Three to six bosons with strings and Coulomb repulsion in two dimensions: energy bounds

N bosons move in the two-dimensional continuum at zero total momentum, with H = Σpᵢ²/2m + Σv(rᵢⱼ) and
v(r) = r + 5/r.
Units are ħ = m = 1. Bound the ground-state energy E for N = 3 to 6.

Bounds are rounded outwards (lower ones down, upper ones up), with pair levels rounded down, and ⟨h⟩ and its terms up. Percentages come from the printed numbers, and those after ≤ are rounded up.

Pair bounds. E is at least the number of pairs times the lowest level of h = −a∇² + v. Dropping each pair's overall motion gives a = 1/(N − 1); the Hall–Post identity Σ(pᵢ − pⱼ)² = NΣpᵢ² − (Σpᵢ)² drops nothing and gives a = 2/N. From above, exp(−Σrᵢⱼ²/2Ns) gives each pair ⟨h⟩ = a/2s + √(π/2) √s + 5 √(π/2)/√s. Percentages are gaps to the best upper bound, relative to the last trial state's ⟨T⟩, which is in the table of moments.

N = 3. With a = 0.5, E ≥ 3 × 4.926 = 14.778 (59%); with a ≈ 0.6667, E ≥ 3 × 4.993 = 14.979 (33%, 0.02 s). At s = 5.23, E ≤ 3 × (0.06374 + 5.60641) = 17.01045; a function of Σrᵢⱼ² reaches 16.26677.

N = 4. With a ≈ 0.3333, E ≥ 6 × 4.845 = 29.070 (103%); with a = 0.5, E ≥ 6 × 4.926 = 29.556 (68%, 0.02 s). At s = 5.18, E ≤ 6 × (0.04827 + 5.60587) = 33.92484; a function of Σrᵢⱼ² reaches 32.95920.

N = 5. With a = 0.25, E ≥ 10 × 4.797 = 47.970 (146%); with a = 0.4, E ≥ 10 × 4.880 = 48.800 (106%, 0.03 s). At s = 5.14, E ≤ 10 × (0.03892 + 5.60553) = 56.44450; a function of Σrᵢⱼ² reaches 55.24867.

N = 6. With a = 0.2, E ≥ 15 × 4.763 = 71.445 (217%); with a ≈ 0.3333, E ≥ 15 × 4.845 = 72.675 (169%, 0.02 s). At s = 5.12, E ≤ 15 × (0.03256 + 5.60539) = 84.56925; a function of Σrᵢⱼ² reaches 83.15344.

Upper bounds from sums of K Gaussians exp(−Σcᵢⱼrᵢⱼ²), symmetrized as needed:
system | K | E ≤ | gap to the best lower bound | time
N = 3 | 1 | 17.0105 | 258% | 0.02 s
N = 3 | 4 | 15.2490 | 34% | 0.2 s
N = 3 | 12 | 15.2406 | 33% | 0.5 s
N = 3 | 32 | 15.2405 | 33% | 2.3 s
N = 4 | 1 | 33.925 | 314% | 0.02 s
N = 4 | 4 | 30.721 | 84% | 0.6 s
N = 4 | 10 | 30.513 | 69% | 2.1 s
N = 4 | 24 | 30.506 | 68% | 11 s
N = 5 | 1 | 56.445 | 370% | 0.03 s
N = 5 | 2 | 53.187 | 212% | 0.9 s
N = 5 | 6 | 51.268 | 119% | 7.0 s
N = 5 | 14 | 50.989 | 106% | 36 s
N = 6 | 1 | 84.570 | 464% | 0.2 s
N = 6 | 2 | 80.204 | 294% | 6.1 s
N = 6 | 4 | 78.421 | 224% | 28 s
N = 6 | 7 | 76.994 | 169% | 114 s
Temple's inequality is not used, as it needs ⟨H²⟩, which for this potential and these states diverges.

Uncertified moments, in h's lowest level / in the last trial state:
N | ⟨T⟩ | rms r | R: probability of r < R
3 | 0.7454 / 0.7868 | 2.738 / 2.817 | 1.6: 0.092 / 0.110; 2.6: 0.511 / 0.494; 4: 0.950 / 0.922
4 | 1.309 / 1.390 | 2.676 / 2.820 | 1.6: 0.086 / 0.128; 2.5: 0.482 / 0.465; 3.8: 0.944 / 0.877
5 | 1.968 / 2.066 | 2.632 / 2.832 | 1.7: 0.109 / 0.176; 2.5: 0.498 / 0.477; 3.7: 0.945 / 0.843
6 | 2.712 / 2.563 | 2.600 / 2.855 | 1.7: 0.106 / 0.197; 2.5: 0.511 / 0.486; 3.6: 0.942 / 0.808
Dividing ⟨h⟩'s excess by h's even-parity gap bounds the chance that a pair is outside that level: (5.0802 − 4.993)/0.443 ≤ 20% for N = 3 and (5.0844 − 4.926)/0.346 ≤ 46% for N = 4; for the rest it gives 70% or more.

Results. For N = 3, 14.979 ≤ E ≤ 15.2405. For N = 4, 29.556 ≤ E ≤ 30.506. For N = 5, 48.800 ≤ E ≤ 50.989. For N = 6, 72.675 ≤ E ≤ 76.994.